Particular solutions in a notched heptagon

The vertices are A(0, 0), B(3, 0), C(4, 1), D(4, 3), E(3, 2), F(1, 3) and G(0, 2), anticlockwise. Enclose the lowest eigenvalues of the continuum −∇² with hard walls.

Bounds are rounded outwards (lower ones down, upper ones up), and the relative error ε is rounded up.

In polar coordinates about a corner, with θ = 0 on the next side and continuous across the polygon, write [ν] = J_ν(1.53r) sin νθ. If ν is a multiple of 180°/angle, this vanishes on both adjacent sides. The sum u of the terms below solves −∇²u = 1.53²u exactly, and is fitted to be small on the walls. Every fit starts from an accurate finite-element estimate of the level.

corner | angle | terms | r, θ at (1.6, 1.2) | value there
A | 90° | −3.06[2] + 1.57[4] | 2.000, 36.9° | −1.3109
B | 135° | 0.08[4/3] − 1.49[8/3] − 4.22[4] | 1.844, 94.4° | 0.3868
C | 135° | 1.39[4/3] − 1.01[8/3] | 2.408, 85.2° | 0.6223
D | 45° | 3.89[4] | 3.000, −8.1° | −0.7494
E | 251.57° | 0.92[0.716] + 0.8[1.431] − 0.02[2.147] + 2.19[2.862] + 4.23[3.578] | 1.612, 56.3° | 0.6515
F | 108.43° | 1.54[1.660] + 4.01[3.320] | 1.897, 63.4° | 0.2822
G | 135° | 2.01[4/3] + 1.81[8/3] | 1.789, 63.4° | 1.1175

side | u at its midpoint, corner by corner | proved bound on its size along the side
AB | 0.434 + 0.498 − 2.012 + 0.002 + 1.070 = −0.008 | 0.023
BC | 0.413 + 0.735 + 0.924 − 1.396 − 0.668 = 0.008 | 0.021
CD | 1.0587 − 1.2549 − 0.0967 + 0.7711 − 0.4813 = −0.0031 | 0.0086
DE | 1.149 − 1.458 + 0.102 + 0.997 − 0.785 = 0.005 | 0.021
EF | −0.503 + 1.242 − 0.052 − 0.495 − 0.181 = 0.011 | 0.029
FG | −0.7530 + 0.2050 − 0.4650 − 0.8342 + 1.8559 = 0.0087 | 0.020
GA | −1.1779 − 0.4226 − 0.7374 + 0.9132 + 1.4390 = 0.0143 | 0.015

On the disc of radius 1.2 about (1.6, 1.2), the angular mean of u is 1.000 J₀(1.53r), whose square integrates to 1.000²π×1.2²(J₀² + J₁²), with J₀ = 0.319 and J₁ = 0.582 at the rim. So ‖u‖ ≥ 1.41. Then ε = (wall maximum)√area/‖u‖ ≤ 0.029√9.5/1.41 ≤ 0.064, and Moler–Payne puts a level between 1.53²/(1 ± ε), in [2.20, 2.51]. It is λ₁, since finite elements prove λ₂ ≥ 4.54. Longer sums, with the wavenumber refitted, give:

terms | relative error ε | lower | upper | time
24 | 0.0071 | 2.341 | 2.376 | 0.4 s
32 | 0.00042 | 2.3571 | 2.3592 | 0.5 s
40 | 6.4×10⁻⁵ | 2.35796 | 2.35828 | 0.6 s
48 | 2.5×10⁻⁵ | 2.35806 | 2.35818 | 0.7 s

With one corner left out and all 40 terms placed at the others, ε is 0.25 without E (ν = 0.716), 0.019 without B (ν = 4/3), 0.017 without G (ν = 4/3), 0.0091 without C (ν = 4/3), 0.0049 without F (ν = 1.660), 6.2×10⁻⁵ without D (ν = 4) and 5.8×10⁻⁵ without A (ν = 2).

Higher levels are enclosed in the same way, and numbered by finite-element bounds on their neighbours.

level | the one before ≤ | the next ≥ | ε, 48 terms | enclosure
2 | 2.36 | 6.78 | 3.7×10⁻⁵ | 4.59274 to 4.59309
3 | 4.60 | 7.71 | 4.9×10⁻⁵ | 6.86833 to 6.86901
4 | 6.87 | 9.95 | 4.4×10⁻⁵ | 7.83973 to 7.84043